Borromean windows of AAABB and its parts, in soft-core wells

Particles move in the three-dimensional continuum at zero total momentum, with H = Σkᵢpᵢ² + gΣxᵢⱼ v(rᵢⱼ), p = −i∇ and v(r) = exp(−(r/0.5)²) − exp(−r²). Here k = ħ²/2m is 1 for A and 1 for B, and x is 0 for AA, 1 for AB and 0 for BB. Like particles are bosons. For AAB, ABB, AAAB, AABB and AAABB, numbered as written, bound the critical g above which H has negative spectrum. Which can be bound while none of their parts is?

Bounds are rounded outwards (lower ones down, upper ones up), which can only narrow a proved window. The table's ratios come from the printed bounds, and are also rounded outwards.

Counting nodes at zero energy shows that p² + gv first binds at g₀ ∈ [3.3324, 3.3325]. So a pair binds at g₀(kᵢ + kⱼ)/x, which is in [6.664, 6.665] for AB.
If the kinetic energy T is at least Σaᵢⱼpᵢⱼ², with each pᵢⱼ conjugate to rᵢⱼ, then H ≥ 0 for g ≤ g₀ min(a/x). The naive shares (kᵢ + kⱼ)/(number of bodies − 1) drop each pair's overall motion, and Hall and Post's (kᵢ + kⱼ)(mᵢ + mⱼ)/Σm do not. Better still, take a simplex with squared edges Dᵢⱼ, put (Dⱼₗ − Dᵢₗ)/2Dᵢⱼ of each spectator's pₗ into pᵢⱼ, match T whenever pᵢ = −pⱼ and the rest vanish, and tune D until a is nearly proportional to x. Shares and their equations are exact rationals, used unrounded, and decimals of a/x are rounded down. In the other direction, a trial state has negative energy above g = ⟨T⟩/⟨−Σxv⟩.

AAB. For AB, the naive a/x = 1 gives 3.332, and Hall and Post's 4/3 gives 4.443. Edges D₁₂ = 38 and D₁₃ = 26 give p₁₂ = (p₁ − p₂)/2 and p₁₃ = (p₁ − p₃)/2 − (3/13)p₂. Matching needs
a₁₂ + (361/338) a₁₃ = 2
(1/4) a₁₂ + (725/676) a₁₃ = 2
so T = (4/363) p₁₂² + (676/363) (p₁₃² + p₂₃²). Now a/x ≥ 1.862, and nothing binds up to 6.204. A Gaussian with ⟨r²⟩ ≈ (5.38, 3.67) has ⟨T⟩ ≤ 2.286 and ⟨Σxv⟩ ≤ −0.2557, so its energy is negative from g = 8.941.

ABB. For AB, the naive a/x = 1 gives 3.332, and Hall and Post's 4/3 gives 4.443. Edges D₁₂ = 26 and D₂₃ = 38 give p₁₂ = (p₁ − p₂)/2 + (3/13)p₃ and p₂₃ = (p₂ − p₃)/2. Matching needs
(725/676) a₁₂ + (1/4) a₂₃ = 2
(361/338) a₁₂ + a₂₃ = 2
so T = (676/363) (p₁₂² + p₁₃²) + (4/363) p₂₃². Now a/x ≥ 1.862, and nothing binds up to 6.204. A Gaussian with ⟨r²⟩ ≈ (3.67, 5.38) has ⟨T⟩ ≤ 2.286 and ⟨Σxv⟩ ≤ −0.2557, so its energy is negative from g = 8.941.

AAAB. For AB, the naive a/x = 2/3 gives 2.221, and Hall and Post's 1 gives 3.332. Edges D₁₂ = 136 and D₁₄ = 91 give p₁₂ = (p₁ − p₂)/2 and p₁₄ = (p₁ − p₄)/2 − (45/182)(p₂ + p₃). Matching needs
(3/2) a₁₂ + 1.1168 a₁₄ ≈ 2
(1/2) a₁₂ + 1.1278 a₁₄ ≈ 2
so T ≈ 0.01939 (p₁₂² + p₁₃² + p₂₃²) + 1.765 (p₁₄² + p₂₄² + p₃₄²). Now a/x ≥ 1.764, and nothing binds up to 5.878. A Gaussian with ⟨r²⟩ ≈ (5.51, 3.67) has ⟨T⟩ ≤ 3.266 and ⟨Σxv⟩ ≤ −0.3836, so its energy is negative from g = 8.515.

AABB. For AB, the naive a/x = 2/3 gives 2.221, and Hall and Post's 1 gives 3.332. Edges D₁₂ = 41, D₁₃ = 35 and D₃₄ = 41 give p₁₂ = (p₁ − p₂)/2, p₁₃ = (p₁ − p₃)/2 − (3/35)p₂ + (3/35)p₄ and p₃₄ = (p₃ − p₄)/2. Matching needs
a₁₂ + (1681/1225) a₁₃ = 2
(1/4) a₁₂ + (3363/2450) a₁₃ + (1/4) a₃₄ = 2
(1681/1225) a₁₃ + a₃₄ = 2
so T = (1/841) p₁₂² + (1225/841) (p₁₃² + p₁₄² + p₂₃² + p₂₄²) + (1/841) p₃₄². Now a/x ≥ 1.456, and nothing binds up to 4.851. A Gaussian with ⟨r²⟩ ≈ (4.31, 3.67, 4.31) has ⟨T⟩ ≤ 3.569 and ⟨Σxv⟩ ≤ −0.5115, so its energy is negative from g = 6.978.

AAABB. For AB, the naive a/x = 1/2 gives 1.666, and Hall and Post's 4/5 gives 2.665. Edges D₁₂ = 80, D₁₄ = 64 and D₄₅ = 65 give p₁₂ = (p₁ − p₂)/2, p₁₄ = (p₁ − p₄)/2 − (1/8)(p₂ + p₃) + (1/128)p₅ and p₄₅ = (p₄ − p₅)/2. Matching needs
(3/2) a₁₂ + (25/16) a₁₄ = 2
(1/2) a₁₂ + 1.5588 a₁₄ + (1/4) a₄₅ ≈ 2
1.5472 a₁₄ + a₄₅ ≈ 2
so T ≈ 0.0001875 (p₁₂² + p₁₃² + p₂₃²) + 1.280 (p₁₄² + p₁₅² + p₂₄² + p₂₅² + p₃₄² + p₃₅²) + 0.01981 p₄₅². Now a/x ≥ 1.279, and nothing binds up to 4.262. A Gaussian with ⟨r²⟩ ≈ (4.59, 3.67, 3.75) has ⟨T⟩ ≤ 4.714 and ⟨Σxv⟩ ≤ −0.7673, so its energy is negative from g = 6.144.

Sums of correlated Gaussians (their number and time in brackets) give upper bounds. The last column is the critical g relative to the g at which one of the cluster's pairs first binds, so it is at most 1.
cluster | critical g ≥ | ≤, small basis | ≤, large basis | ratio
AAB | 6.204 | 6.685 (8, 0.1 s) | 6.617 (32, 0.8 s) | [0.930, 0.993]
ABB | 6.204 | 6.681 (8, 0.1 s) | 6.617 (32, 0.6 s) | [0.930, 0.993]
AAAB | 5.878 | 6.621 (6, 0.1 s) | 6.524 (28, 2.7 s) | [0.881, 0.979]
AABB | 4.851 | 5.856 (10, 0.5 s) | 5.831 (48, 7.7 s) | [0.727, 0.875]
AAABB | 4.262 | 5.329 (6, 0.5 s) | 5.302 (28, 14 s) | [0.639, 0.796]
AAB is bound with no bound part for 6.617 < g ≤ 6.664. ABB is bound with no bound part for 6.617 < g ≤ 6.664. AAAB has negative spectrum before any pair does, but AAB is only excluded up to 6.204, so which of them binds first is undecided. AABB is bound with no bound part for 5.831 < g ≤ 6.204. AAABB has negative spectrum before any pair does, but AABB is only excluded up to 4.851, so which of them binds first is undecided.